Five particles with a linear potential in one dimension: the lowest level of each permutation symmetry

Five particles of equal mass move in the one-dimensional continuum at zero total momentum, with H = Σpᵢ²/2m + Σv(rᵢⱼ) over 10 pairs and v(r) = r. Units are ħ = m = 1. Functions of their positions are sorted by Young diagrams, from the symmetric [5] to the antisymmetric [1,1,1,1,1]. Bound the bottom E of the spectrum for each diagram. Which orderings follow?

Bounds and ranges are rounded outwards (lower ends down, upper ends up). Gaps come from the printed numbers.

Pairs. At zero total momentum H is the sum over pairs of ap² + v with a = 2/5 (Hall–Post), so an even pair is above that operator's lowest even level, and an odd pair above its lowest odd one. These are at least 0.750 and 1.722. On average, even pairs outnumber odd ones by the diagram's content, Σ(column − row).
Stars. H is also half the sum, over each choice of a central particle, of the others moving independently around it in ap² + v with a = 1/4 (Lévy-Leblond). They must fill its levels as if each column of the diagram were one kind of fermion. Let Fₙ be the sum of the lowest n, and F′ₙ the same for particles that must vanish at the centre, which see each odd level twice. A column of length n then contributes [(5 − n)Fₙ + nF′ₙ₋₁]/2. The lowest states are at or above 0.641, 1.472, 2.046, 2.575 and 3.036.
diagram | content | even, odd pairs | pairs: E ≥ | star sum | stars: E ≥
[5] | 10 | 10, 0 | 7.50 | 10 F₁ | 6.41
[4,1] | 5 | 7.5, 2.5 | 9.93 | 1.5 F₂ + F′₁ + 6 F₁ | 8.48
[3,2] | 2 | 6, 4 | 11.38 | 3 F₂ + 2 F′₁ + 2 F₁ | 10.56
[3,1,1] | 0 | 5, 5 | 12.36 | F₃ + 1.5 F′₂ + 4 F₁ | 11.13
[2,2,1] | −2 | 4, 6 | 13.33 | F₃ + 1.5 F′₂ + 1.5 F₂ + F′₁ | 13.21
[2,1,1,1] | −5 | 2.5, 7.5 | 14.79 | 0.5 F₄ + 2 F′₃ + 2 F₁ | 15.68
[1,1,1,1,1] | −10 | 0, 10 | 17.22 | 2.5 F′₄ | 20.23
Stars beat pairs for [2,1,1,1] and [1,1,1,1,1].

Upper bounds come from one determinant for each column, a product that has exactly that symmetry because the columns fill nested sets of oscillator orbitals, the lowest being exp(−r²/2s). With Q quanta, their internal kinetic energy is (Q + 2)/2s, and their potential energy is a sum of Talmi integrals Iₖ, the means of v in the densities r²ᵏ exp(−r²/2s). As v is concave in r², any tangent α + λr² lies above it, and that solvable problem bounds E from the same side (envelope theory). The gap to the best lower bound is relative to the trial state's kinetic energy.
diagram | Q | ⟨V⟩ | s | E ≤ | envelope: E ≤ | gap
[5] | 0 | 10I₀ | 0.398 | 7.55 | 8.78 | 2.0%
[4,1] | 1 | (15/2)I₀ + (5/2)I₁ | 0.449 | 10.03 | 11.50 | 3.0%
[3,2] | 2 | (23/4)I₀ + (7/2)I₁ + (3/4)I₂ | 0.487 | 12.32 | 13.93 | 23%
[3,1,1] | 3 | (19/4)I₀ + (39/8)I₁ − (3/2)I₂ + (15/8)I₃ | 0.524 | 14.31 | 16.16 | 41%
[2,2,1] | 4 | (57/16)I₀ + (91/16)I₁ − (33/16)I₂ + (45/16)I₃ | 0.55 | 16.37 | 18.25 | 56%
[2,1,1,1] | 6 | (35/16)I₀ + (535/64)I₁ − (75/8)I₂ + (475/32)I₃ − (175/16)I₄ + (315/64)I₅ | 0.603 | 19.90 | 22.11 | 64%
[1,1,1,1,1] | 10 | a sum up to I₇ | 0.681 | 26.45 | 28.97 | 71%

What follows. The bounds order 19 of the 21 pairs of diagrams, through chains of these steps: [5] is below [4,1]; [4,1] is below [3,2]; [3,2] is below [3,1,1] and [2,2,1]; [3,1,1] is below [2,1,1,1]; [2,2,1] and [2,1,1,1] are below [1,1,1,1,1]. The step from [5] to [4,1] costs between 2.38 and 2.53.